Cutting a 12-site piece of the triangular lattice into fragments: lower bounds in the Hubbard model

The sites, with one orbital each, lie on a triangular grid:

   1           2
 3   4   5   6   7
       8   9
    10  11
      12

The 19 nearest-neighbour bonds are 3–4–5–6–7, 8–9, 10–11–12, 1–3, 1–4, 2–6, 2–7, 4–8, 5–8, 5–9, 6–9, 8–10, 8–11, 9–11 and 10–12. The Hamiltonian is H = −t Σ hᵢⱼ + U Σ nᵢ↑nᵢ↓, where hᵢⱼ = Σσ (c†ᵢσ cⱼσ + h.c.) hops along a bond. Here t = 1 and U = 2, so energies are in units of t.

We bound E₀, the lowest energy of this finite lattice model with 12 electrons, using interacting pieces of at most six sites.

Bounds are rounded outwards (lower ones down, upper ones up), unless marked “about”. Gaps and percentages come from the printed numbers.

From above, the best determinant found, which breaks spin symmetry with |n↑ − n↓| up to 0.41, gives −11.167 and a Lanczos vector of spin 0 over 853,776 determinants gives E₀ ≤ −11.951, with a hopping energy of −16.4. For a lower bound, put xᵢ = nᵢ − 1 and qᵢ = xᵢ²/2. Since Σxᵢ = 0, the on-site terms equal 2Σqᵢ, and any multiple μΣxᵢ can be subtracted. If H is cut into pieces, E₀ is at least the sum of their lowest eigenvalues, each taken over all electron numbers N and spins S (Anderson's bound).

Start with the bonds. Each term is shared equally among those of the 19 pieces that contain it. Here μ = 0. Like pieces share a row.

piece | how many | N, S | energy ≥
−h₁₃ + q₁ + q₃ | 2 | 2, 0 | −1.5616
−h₁₄ + q₁ + (1/2)q₄ | 5 | 2, 0 | −1.6599
−h₄₅ + (1/2)(q₄ + q₅) | 5 | 2, 0 | −1.7656
−h₄₈ + 0.5q₄ + 0.4q₈ | 4 | 2, 0 | −1.7877
−h₈,₁₀ + 0.4q₈ + (2/3)q₁₀ | 1 | 2, 0 | −1.7511
−h₁₀,₁₁ + (2/3)q₁₀ + (1/2)q₁₁ | 1 | 2, 0 | −1.7295
−h₁₀,₁₂ + (2/3)q₁₀ + q₁₂ | 1 | 2, 0 | −1.6263

So E₀ ≥ −2×1.5616 − 5×1.6599 − 5×1.7656 − 4×1.7877 − 1.7511 − 1.7295 − 1.6263 = −32.5084. The pieces' ground states disagree: ⟨q₄⟩ is 0.204 in {1, 4} but 0.222 in {4, 8} (the symmetry-averaged trial state has 0.204). Moving a little of a term to the piece where it contributes the higher energy raises the sum.

The next table tunes the shares, then adds a free-electron piece that spans the whole graph (its minimum is −Σ|one-electron levels|), and then lets overlapping pieces trade terms Sᵢ·Sⱼ, xᵢxⱼ and longer hops that cancel in the sum. Each entry has its own tuned μ. A piece that lies inside a larger one is dropped.

pieces | how many | sites in each | equal | tuned | free piece | trades | gap/hopping energy | seconds
bonds | 19 | 2 | −32.51 | −32.48 | −15.80 | −15.80 | 23% | 2.6
stars (a site and its neighbours) | 6 | 5–6 | −14.29 | −13.18 | −12.86 | −12.50 | 3.3% | 9.7
connected triples | 32 | 3 | −21.60 | −15.61 | −13.56 | −13.53 | 9.6% | 9.5
triangles | 8 | 3 | −16.61 | −15.79 | −13.56 | −13.56 | 9.8% | 1.3
connected sets of four | 58 | 4 | −21.62 | −13.64 | −13.12 | −12.95 | 6.1% | 66
fused triangles (joined in pairs where they share a bond) | 7 | 3–4 | −15.18 | −14.09 | −13.17 | −13.10 | 7.0% | 1.6

For the stars, the three steps remove 47%, 14% and 15% of the equal shares' gap. Without the free piece, the tuned bonds do worse than simply dropping U, which gives about −17.29.

Here is a whole certificate on the stars, with the shares from the column “free piece” rounded. Here μ = 0.8. A piece's slack is its mean in the trial state less its bound.

piece | copies | N, S | energy ≥ | slack
−0.88h₁₃ − 0.78(h₁₄ + h₃₄) − 0.17(h₄₅ + h₄₈) − 0.12h₅₈ + 2(q₁ + q₃) + 1.5q₄ + 0.22q₅ + 0.13q₈ − 0.68(x₁ + x₃) − 0.5x₄ − 0.08x₅ − 0.09x₈ | 1 | 5, 1/2 | −1.766 | 0.105
−0.76(h₂₆ + h₆₇) − 0.88h₂₇ − 0.19(h₅₆ + h₆₉) − 0.16h₅₉ + 2(q₂ + q₇) + 0.25q₅ + 1.55q₆ + 0.13q₉ − 0.68(x₂ + x₇) − 0.12x₅ − 0.59x₆ − 0.11x₉ | 1 | 5, 1/2 | −1.790 | 0.095
−0.16h₄₅ − 0.06h₄₈ − 0.17h₅₆ − 0.13(h₅₈ + h₅₉) − 0.07h₆₉ − 0.08h₈₉ + 0.2q₄ + 0.91q₅ + 0.23q₆ + 0.15q₈ + 0.18q₉ + 0.02x₄ − 0.08x₅ + 0.01x₆ − 0.04x₈ − 0.05x₉ | 1 | 5, 1/2 | −0.419 | 0.100
−0.14h₄₅ − 0.16(h₄₈ + h₅₈ + h₈₉) − 0.06(h₅₉ + h₁₀,₁₁) − 0.08h₈,₁₀ − 0.11h₈,₁₁ − 0.13h₉,₁₁ + 0.3q₄ + 0.35q₅ + 0.67q₈ + 0.39q₉ + 0.08q₁₀ + 0.29q₁₁ − 0.11(x₄ + x₉) − 0.12(x₅ + x₁₁) − 0.23x₈ − 0.02x₁₀ | 1 | 6, 0 | −0.550 | 0.104
−0.09h₅₆ − 0.06(h₅₈ + h₈₉) − 0.14h₅₉ − 0.16h₆₉ − 0.02h₈,₁₁ − 0.11h₉,₁₁ + 0.27q₅ + 0.22q₆ + 0.04q₈ + 0.71q₉ + 0.11q₁₁ − 0.05x₅ − 0.02x₆ − 0.12x₉ + 0.03x₁₁ | 1 | 5, 1/2 | −0.345 | 0.080
−0.23h₈₉ − 0.53h₈,₁₀ − 0.47h₈,₁₁ − 0.3h₉,₁₁ − 0.66h₁₀,₁₁ − 0.77h₁₀,₁₂ − 0.61h₁₁,₁₂ + 1.01q₈ + 0.59q₉ + 1.92q₁₀ + 1.6q₁₁ + 2q₁₂ − 0.09x₈ − 0.12x₉ − 0.48x₁₀ − 0.51x₁₁ − 0.7x₁₂ | 1 | 6, 0 | −1.921 | 0.187
−0.12(h₁₃ + h₂₇) − 0.22(h₁₄ + h₃₄) − 0.24(h₂₆ + h₆₇) − 0.53(h₄₅ + h₅₈) − 0.61h₄₈ − 0.55h₅₆ − 0.51h₅₉ − 0.58h₆₉ − 0.47h₈₉ − 0.39(h₈,₁₀ + h₁₁,₁₂) − 0.4h₈,₁₁ − 0.46h₉,₁₁ − 0.28h₁₀,₁₁ − 0.23h₁₀,₁₂ − 0.12(x₁ + x₂ + x₃ + x₇) − 0.21x₄ − 0.35(x₅ + x₈) − 0.2(x₆ + x₁₁) − 0.29x₉ − 0.3x₁₀ − 0.1x₁₂ | 1 | free | −6.090 | 0.258

So E₀ ≥ −1.766 − 1.790 − 0.419 − 0.550 − 0.345 − 1.921 − 6.090 = −12.881. The slacks add up to 0.929, which is this certificate's gap up to rounding, and 28% of that lies in the free piece. The best entry in the table of all the cuts gives −12.50 ≤ E₀ ≤ −11.951.